8 repelling beads joined by 7 springs into a chain of 8

Classical beads a to h move in three dimensions. Each of the springs ab, bc, cd, de, ef, fg, gh has the energy r²/2, and each of the 28 pairs of beads adds 1/r, r being their distance. Springs can cross. Enclose the lowest energy E₀.

Bounds are rounded outwards (lower ones down, upper ones up), and the best c down. Gaps come from the printed bounds.

For any w > 0, 1/r ≥ m(w) − wr²/2 with m = (3/2)w^(1/3), and equality at w = 1/r³. Giving each pair a weight w leaves Σ m(w) plus a quadratic form in the positions, with the matrix Ω = L − L(w), where L is the springs' graph Laplacian and L(w) that of the weights. So Ω ⪰ 0 proves E₀ ≥ Σ m(w).

Equal weights. The degrees are 1, 2, 2, 2, 2, 2, 2, 1, and det(λ − L) = λ(λ − 2)(λ² − 4λ + 2)(λ⁴ − 8λ³ + 20λ² − 16λ + 2). Its lowest nonzero root, 0.15224, must cover the eigenvalue 8w of L(w), so w = 0.01903 and E₀ ≥ 11.21.

Paths. There are 7, 6, 5, 4, 3, 2, 1 pairs at graph distances D = 1, 2, 3, 4, 5, 6, 7. Try w = c/D³. By Cauchy–Schwarz a pair's r² is at most D times the sum of r² along a shortest path, so it loads each spring there by c/D², shared equally among such paths. The loads, divided by c, are
de: 1 + 2/4 + 3/9 + 4/16 + 3/25 + 2/36 + 1/49 = 2.2793
cd ef: 1 + 2/4 + 3/9 + 3/16 + 3/25 + 2/36 + 1/49 = 2.2168
bc fg: 1 + 2/4 + 2/9 + 2/16 + 2/25 + 2/36 + 1/49 = 2.0032
ab gh: 1 + 1/4 + 1/9 + 1/16 + 1/25 + 1/36 + 1/49 = 1.5118
Loads up to 1 keep Ω ⪰ 0, so c ≈ 0.4387. The unrounded c gives m ≈ 1.1398, 0.5699, 0.3799, 0.2849, 0.2280, 0.1900, 0.1628 and E₀ ≥ 15.66. Testing Ω directly allows c = 0.4775, for 16.11.

Free weights. E is convex in the Gram matrix of the beads, so its minimum in 7 dimensions is easy to find, and its unrounded distances give the best w, here rounded down.
pairs | D | r | w | m
ab gh | 1 | 1.128 | 0.696 | 1.3293
bc fg | 1 | 1.263 | 0.495 | 1.1866
cd ef | 1 | 1.312 | 0.442 | 1.1426
de | 1 | 1.326 | 0.429 | 1.1313
ac fh | 2 | 2.392 | 0.0731 | 0.6272
bd eg | 2 | 2.576 | 0.0585 | 0.5823
ce df | 2 | 2.638 | 0.0544 | 0.5684
ad eh | 3 | 3.704 | 0.0196 | 0.4044
be dg | 3 | 3.901 | 0.0168 | 0.3842
cf | 3 | 3.950 | 0.0162 | 0.3795
ae dh | 4 | 5.030 | 0.00785 | 0.2981
bf cg | 4 | 5.214 | 0.00705 | 0.2876
af ch | 5 | 6.342 | 0.00392 | 0.2365
bg | 5 | 6.477 | 0.00368 | 0.2316
ag bh | 6 | 7.605 | 0.00227 | 0.1971
ah | 7 | 8.733 | 0.0015 | 0.1717
Ω has the diagonal 0.196, 0.721, 0.908, 0.972, 0.972, 0.908, 0.721, 0.196, and exact elimination finds only the positive pivots 0.196, 0.249, 0.265, 0.255, 0.219, 0.148, 0.009. So E₀ ≥ 16.4027. Weights of 14 digits (<0.01 s) give 16.409143, and with the best of 150 descents in 3D,
16.409143 ≤ E₀ ≤ 16.409144.

Relative to the upper bound, the gap is 32% with equal weights, 4.6% with paths, 1.8% with the best c and under 0.0001% with free weights. The relaxed optimum spans 1 dimension (numerically), with Σx² = 67.8 along its principal axis. In a ground state the form ½ Σ Ω_ij x_i·x_j of the 14-digit weights can't exceed their gap, 1×10⁻⁶. Past its lowest 2, the eigenvalues of that Ω exceed 0.073, so the squared distances from a line sum to at most 3×10⁻⁵.